Ground-state bootstrap of two planar rotors with chiral coupling

The angles φⱼ have period 2π, and nⱼ = −i ∂/∂φⱼ has no cut-off. H = n₁² + n₂² + V, with
  V = −cos φ₁ − cos φ₂ + 2 sin(φ₁ − φ₂).
Bound the ground energy E₀ on both sides.

Bounds, including derived ones, are rounded outwards (lower ones down, upper ones up). Gaps and growth factors come from the printed numbers.

The ground state is invariant under (φ₁, φ₂) → (−φ₂, −φ₁). For an angle θ, write i[H, θ] = 2κm with [θ, m] = i, and V′ = i[m, V]. The stationarity of m sin tθ is the recursion 2κt⟨m cos tθ m⟩ = ⟨V′ sin tθ⟩ − ½κt³⟨cos tθ⟩. For instance, at t = 1:
  θ = φ₁: κ = 1, m = n₁, V′ = sin φ₁ + 2 cos(φ₁ − φ₂)
    ⟨m cos θ m⟩ = 0.25 − 0.25⟨cos φ₁⟩ + 0.5⟨sin φ₂⟩ − 0.25⟨cos 2φ₁⟩ + 0.5⟨sin(2φ₁ − φ₂)⟩
  θ = φ₁ − φ₂: κ = 2, m = 0.5n₁ − 0.5n₂, V′ = 0.5 sin φ₁ − 0.5 sin φ₂ + 2 cos(φ₁ − φ₂)
    ⟨m cos θ m⟩ = (⟨cos φ₁⟩ + ⟨cos φ₂⟩ − 4⟨cos(φ₁ − φ₂)⟩ − ⟨cos(2φ₁ − φ₂)⟩ − ⟨cos(φ₁ − 2φ₂)⟩ + 4⟨sin(2φ₁ − 2φ₂)⟩)/16

For a real periodic F, H is the local energy ε = (H exp F)/exp F plus a positive form in the operators ∂ⱼ − ∂ⱼF. Take
  F = 0.3 cos φ₁ + 0.3 cos φ₂ − 0.5 sin(φ₁ − φ₂)
  ∂₁F = −0.3 sin φ₁ − 0.5 cos(φ₁ − φ₂)
  ∂₂F = −0.3 sin φ₂ + 0.5 cos(φ₁ − φ₂)
  ε = −0.34 − 0.7 cos φ₁ + 0.15 sin φ₁ − 0.7 cos φ₂ − 0.15 sin φ₂ + 0.045 cos 2φ₁ + sin(φ₁ − φ₂) + 0.045 cos 2φ₂ − 0.15 sin(2φ₁ − φ₂) − 0.15 sin(φ₁ − 2φ₂) − 0.25 cos(2φ₁ − 2φ₂)
A sum of squares proves ε ≥ −2.12, so E₀ ≥ −2.12. With more harmonics,
  F = 0.47 cos φ₁ − 0.15 sin φ₁ + 0.54 cos φ₂ + 0.17 sin φ₂ − 0.55 sin(φ₁ − φ₂) + 0.02 sin(φ₁ − 2φ₂) + 0.02 cos(2φ₁ − 2φ₂)
  ε = −0.58705 − 0.6235 cos φ₁ + 0.1494 sin φ₁ − 0.5095 cos φ₂ − 0.0885 sin φ₂ + 0.0992 cos 2φ₁ − 0.0705 sin 2φ₁ + 0.0068 cos(φ₁ − φ₂) + 0.8344 sin(φ₁ − φ₂) + 0.13435 cos 2φ₂ + 0.1012 sin 2φ₂ − 0.1041 cos(2φ₁ − φ₂) − 0.2653 sin(2φ₁ − φ₂) − 0.1123 cos(φ₁ − 2φ₂) − 0.203 sin(φ₁ − 2φ₂) − 0.1395 cos(2φ₁ − 2φ₂) + 0.0094 sin(2φ₁ − 2φ₂) + 0.0068 cos(φ₁ − 3φ₂) + 0.0216 sin(φ₁ − 3φ₂) + 0.0188 cos(3φ₁ − 2φ₂) − 0.006 sin(3φ₁ − 2φ₂) + 0.0546 cos(2φ₁ − 3φ₂) − 0.0068 sin(2φ₁ − 3φ₂) − 0.044 sin(3φ₁ − 3φ₂) − 0.001 cos(2φ₁ − 4φ₂) + 0.0024 sin(3φ₁ − 4φ₂) + 0.0016 cos(4φ₁ − 4φ₂)
Now ε ≥ −1.77, so E₀ ≥ −1.77.

At level L, an operator O combines products of up to L of V's exponentials, and of up to L − 1 with one nⱼ. Every state has ⟨O†O⟩ ≥ 0, and the ground state is stationary and has ⟨O†[H, O]⟩ ≥ 0 too. The least and greatest ⟨H⟩ that they allow bound E₀, by exactly checked semidefinite duals. The gap is from the lower bound to the best trial energy, relative to the energy gained from V, −E₀ ≈ 1.56.

L | operators | lower, from ⟨O†O⟩ alone | lower | upper | gap | seconds
1 | 9 | −1.80 | −1.74 | none | 0.12 | 0.07
2 | 33 | −1.581 | −1.5630 | −0.99 | 0.0019 | 0.5
3 | 75 | −1.5631 | −1.5599891 | −1.44 | 5.9×10⁻⁶ | 5

Trial states give E₀ ≤ −1.42 (a product state) and E₀ ≤ −1.5599799 (all |nⱼ| ≤ 15). With constraints left out at level 2:

restriction | lower | distance from the best trial energy grows by
only multiples of one term's angle | −1.5668 | ×2.3
⟨O†[H, O]⟩ ≥ 0 only at level 1, stationarity kept | −1.578 | ×6.0
no product of two exponentials | −1.584 | ×8.0
no new operator uses φ₁ or φ₂ | −1.624 | ×21
no new operator uses φ₁ − φ₂ | −1.586 | ×8.6

The constraints bound other means too. The last two columns are uncertified.

mean of | certified at level 2, with ⟨H⟩ ≤ the trial energy | an optimum of ⟨O†O⟩ ≥ 0 at level 1 | product state
sin(φ₁ − φ₂) | [−0.639, −0.621] | −0.65 | −0.54
cos φ₁ | [0.571, 0.584] | 0.58 | 0.63
n₁² | [0.415, 0.442] | 0.33 | 0.45
n₁n₂ | [−0.180, −0.165] | −0.14 | 0 within 10⁻⁴
cos(φ₁ − φ₂) | [0.1989, 0.2068] | 0.21 | 0.21

O = −0.9 cos φ₁ − sin φ₁ + 0.9 cos φ₂ − sin φ₂ has zero mean, ⟨O[H, O]⟩ ≤ 2.277 and ⟨O²⟩ ≥ 1.807, so E₁ − E₀ ≤ 1.261 (diagonalization gives 1.080). Second-order perturbation theory gives −2.000, which is provably too low. The harmonic approximation min V + ½Σω, with min V ≈ −3.520 and ω ≈ 1.27, 3.04, gives −1.365, which is provably too high.